Relaxation rate of a birth–death process with self-repressed production

A count n = 0, 1, 2, … rises by one at rate b(n) = 40/(n + 2) (self-repressed production) and falls by one at rate d(n) = n + 0.02n(n − 1)(n − 2) (decay + three-body loss). Bound the generator's gap Δ, with no cut-off on n.

Bounds are rounded outwards (lower ones down, upper ones up), and the constant B in Hardy's inequality is rounded up. Percentages come from the printed bounds.

For any observable f, the differences f(n+1) − f(n) decay under a tridiagonal matrix whose row n is −d(n), a(n) = b(n) + d(n+1), −b(n+1). Constants drop out, so its lowest level is Δ. A positive trial vector with successive ratios v(n) gives Chen's Barta-type bound Δ ≥ inf κ(n), κ = a(n) − d(n)/v(n−1) − b(n+1)v(n).
With v = 1, κ = (3n⁴ + 12n³ + 53n² + 232n + 2300)/[50(n + 2)(n + 3)], and runs 23/3, 13/3, 3.12, 202/75, 2.67, 102/35, 151/45, …. Its least value is at n = 4, so Δ ≥ 2.67.

From π(n+1)/π(n) = b(n)/d(n+1), the equilibrium π runs 0.00033, 0.0065, 0.043, 0.139, 0.249, 0.268, 0.182, 0.081, 0.025, 0.0051, …, with median 5. Hardy's inequality gives Δ ≥ 1/(4B), where B is the largest product of a tail's probability and the resistance Σ1/(πb) between it and the median. From the unrounded π, the largest on each side are 0.190 × 1.50 for n ≤ 3 and 0.112 × 1.75 for n ≥ 7. So Δ ≥ 1/(4 × 0.285) ≥ 0.877.

To force κ ≥ x, take p(n) = b(n+1)v(n) from the pivots p(n) = a(n) − x − b(n)d(n)/p(n−1):
n | b | d | a | p at x = 2.96, rounded down | at 2.98, up
0 | 20 | 0 | 21 | 18 | 18.1
1 | 40/3 | 1 | 46/3 | 11.6 | 11.7
2 | 10 | 2 | 13.12 | 8.43 | 8.44
3 | 8 | 3.12 | 12.48 | 6.55 | 6.55
4 | 20/3 | 4.48 | 193/15 | 5.34 | 5.33
5 | 40/7 | 6.2 | 494/35 | 4.51 | 4.49
6 | 5 | 8.4 | 16.2 | 3.92 | 3.87
7 | 40/9 | 11.2 | 4312/225 | 3.5 | 3.33
8 | 4 | 14.72 | 23.08 | 3.29 | 2.42
9 | 40/11 | 19.08 | 1542/55 | 3.98 | −3.61
10 | 10/3 | 24.4 | 512/15 | – | –
As p(9) ≥ b(10), continue with v = 1. Then κ(10 + j) − 2.96 ≥ (3j⁴ + 132j³ + 2065j² + 13192j + 28832)/[50(j + 12)(j + 13)] ≥ 0, so Δ ≥ 2.96. The pivot −3.61 shows that a finite block has a level at or below 2.98, so Δ ≤ 2.98.

The same two tests, with x optimized:
pivots kept | tail v | Δ ≥ | Δ ≤ | width over the best upper bound | seconds
2 | 1 | 2.67 | 13.6 | 368% | 0.1
3 | 1 | 2.67 | 9.16 | 219% | 0.1
5 | 1 | 2.77 | 4.80 | 68% | 0.1
7 | 1 | 2.899 | 3.29 | 13% | 0.1
9 | 1 | 2.9655 | 2.988 | 0.76% | 0.1
10 | 1 | 2.96902 | 2.9721 | 0.10% | 0.1
12 | 1 | 2.96953 | 2.96956 | 0.0010% | 0.1

So 2.96953 ≤ Δ ≤ 2.96956, a width of 0.0010% of the upper bound. Hardy reaches 30% of that bound, and v = 1 reaches 90%. The test function n has ⟨b⟩/Var n ≈ 6.22/2.08, about 1.01 times that bound (uncertified).